W³⁹⁺ with a weaker or stronger exclusion principle

W³⁹⁺ (bromine-like tungsten) has 35 electrons and a fixed nucleus, with H = Σᵢ(−½∇ᵢ² − 74/rᵢ) + W (continuum, nonrelativistic, atomic units), where W sums 1/rᵢⱼ over 595 pairs. Suppose that the electrons were fermions with g spin states: g = 2 is the real case, and g = 35 has the same lowest energy as bosons. Bound the lowest energy E(g) for g = 1, 2, 5, 8, 12 and 35.

Bounds on energies and on their ratios are rounded outwards (lower ones down, upper ones up). Gaps and percentages come from the printed numbers.

Without W, shell n holds gn² particles at −2738/n²:

g | shell populations | Σ 1/(2n²) | E(g) ≥
1 | 1, 4, 9, 16, 5 | 21/10 | −11500
2 | 2, 8, 18, 7 | 103/32 | −17626
5 | 5, 20, 10 | 50/9 | −30423
8 | 8, 27 | 59/8 | −40386
12 | 12, 23 | 71/8 | −48600
35 | 35 | 35/2 | −95830

Smearing the 35 electrons to Gaussians of width s lowers their repulsion, and their difference from a screening charge (charges q shaped like exp(−r²/a²)) has a positive Coulomb energy. Dropping that square gives Onsager's inequality W ≥ Σᵢu(rᵢ) − D, with u(r) = maxₛ[Σq erf(r/√(a² + s²))/r − 1/(√(2π)s)] and D = ΣΣqq′/√(π(a² + a′²)). That leaves independent electrons, whose lowest levels we add up. This holds for every g, with g(2l + 1) places in each level of −½∇² − 74/r + u.

For g = 1, (q, a) = (1.8, 0.032), (6.1, 0.092), (15.9, 0.24), (11.1, 0.49) gives D ≤ 1972.82 and, per electron, the lower bounds 1s −2537.63, 2s −519.54, 2p³ −512.00, 3s −181.17, 3p³ −176.79, 3d⁵ −168.18, 4s −82.99, 4p³ −80.62, 4d⁵ −76.03, 4f⁷ −69.62, 5s −46.66, 5p³ −45.41, 5d −43.05, so E(1) ≥ −7563.89 − 1972.82 ≥ −9537. Hartree–Fock for 1s 2s 2p³ 3s 3p³ 3d⁵ 4s 4p³ 4d⁵ 4f⁷ 5s 5p³ 5d gives E(1) ≤ −9432.

For g = 2, (q, a) = (1.7, 0.02), (5.8, 0.055), (17.2, 0.15), (10.2, 0.35) gives D ≤ 3083.89 (the unrounded sum of self-energies near 57.6, 244, 787, 119 and cross terms near 190, 218, 55.8, 705, 188, 520) and, per electron, the lower bounds 1s² −2431.94, 2s² −459.29, 2p⁶ −444.51, 3s² −154.56, 3p⁶ −147.70, 3d¹⁰ −134.84, 4s² −73.23, 4p⁵ −70.19, so E(2) ≥ −11490.65 − 3083.89 ≥ −14575. Hartree–Fock for [Ar] 3d¹⁰ 4s² 4p⁵ gives E(2) ≤ −14353.

For g = 5, (q, a) = (2.4, 0.013), (3.6, 0.03), (16.4, 0.07), (12.5, 0.2) gives D ≤ 5502.01 and, per electron, the lower bounds 1s⁵ −2228.11, 2s⁵ −377.47, 2p¹⁵ −348.58, 3s⁵ −130.74, 3p⁵ −121.38, so E(5) ≥ −19517.20 − 5502.01 ≥ −25020. Hartree–Fock for 1s⁵ 2s⁵ 2p¹⁵ 3s⁵ 3p⁵ gives E(5) ≤ −24520.

For g = 8, (q, a) = (2.4, 0.011), (4.5, 0.021), (16.2, 0.063), (11.9, 0.11) gives D ≤ 7754.91 and, per electron, the lower bounds 1s⁸ −2087.85, 2s⁸ −328.21, 2p¹⁹ −292.35, so E(8) ≥ −24883.13 − 7754.91 ≥ −32639. Hartree–Fock for 1s⁸ 2s⁸ 2p¹⁹ gives E(8) ≤ −31895.

For g = 12, (q, a) = (2.9, 0.0098), (7.6, 0.02), (13.3, 0.066), (11.1, 0.11) gives D ≤ 8912.23 and, per electron, the lower bounds 1s¹² −1995.08, 2s¹² −319.93, 2p¹¹ −282.71, so E(12) ≥ −30889.93 − 8912.23 ≥ −39803. Hartree–Fock for 1s¹² 2s¹² 2p¹¹ gives E(12) ≤ −38870.

For g = 35, (q, a) = (4.5, 0.0085), (18.9, 0.018), (11.5, 0.035) gives D ≤ 23048.66 (the unrounded sum of self-energies near 950, 7917, 1507 and cross terms near 4821, 1621, 6231) and, per electron, the lower bounds 1s³⁵ −1427.06, so E(35) ≥ −49947.10 − 23048.66 ≥ −72996. Hartree–Fock for 1s³⁵ gives E(35) ≤ −70569. By hand, 35 copies of exp(−ζr) with ζ = 74 − 5 × 34/16 = 63.375 give −35ζ²/2 ≤ −70286.

Each gap, split by evaluating the steps in the determinant, against its exchange and self-interaction energy X (uncertified):

g | gap | gap/upper bound's size | smearing loss | dropped square | the rest | X | gap/X
1 | 105 | 1.1% | 39 | 65 | 1 | 189 | 0.56
2 | 222 | 1.5% | 98 | 122 | 2 | 237 | 0.94
5 | 500 | 2.0% | 224 | 271 | 5 | 320 | 1.6
8 | 744 | 2.3% | 332 | 406 | 6 | 387 | 1.9
12 | 933 | 2.4% | 408 | 518 | 7 | 419 | 2.2
35 | 2427 | 3.4% | 989 | 1418 | 20 | 676 | 3.6

Thomas–Fermi theory would make E proportional to g^(2/3), which ratios of the bounds can test.

g | (g/2)^(2/3) | E(g)/E(2), certified | that scaling is
1 | 0.630 | 0.647 to 0.665 | too small
5 | 1.842 | 1.682 to 1.744 | too large
8 | 2.520 | 2.188 to 2.275 | too large
12 | 3.302 | 2.666 to 2.774 | too large
35 | 6.740 | 4.841 to 5.086 | too large

So the exclusion principle costs W³⁹⁺ between 55994 and 58643 hartree.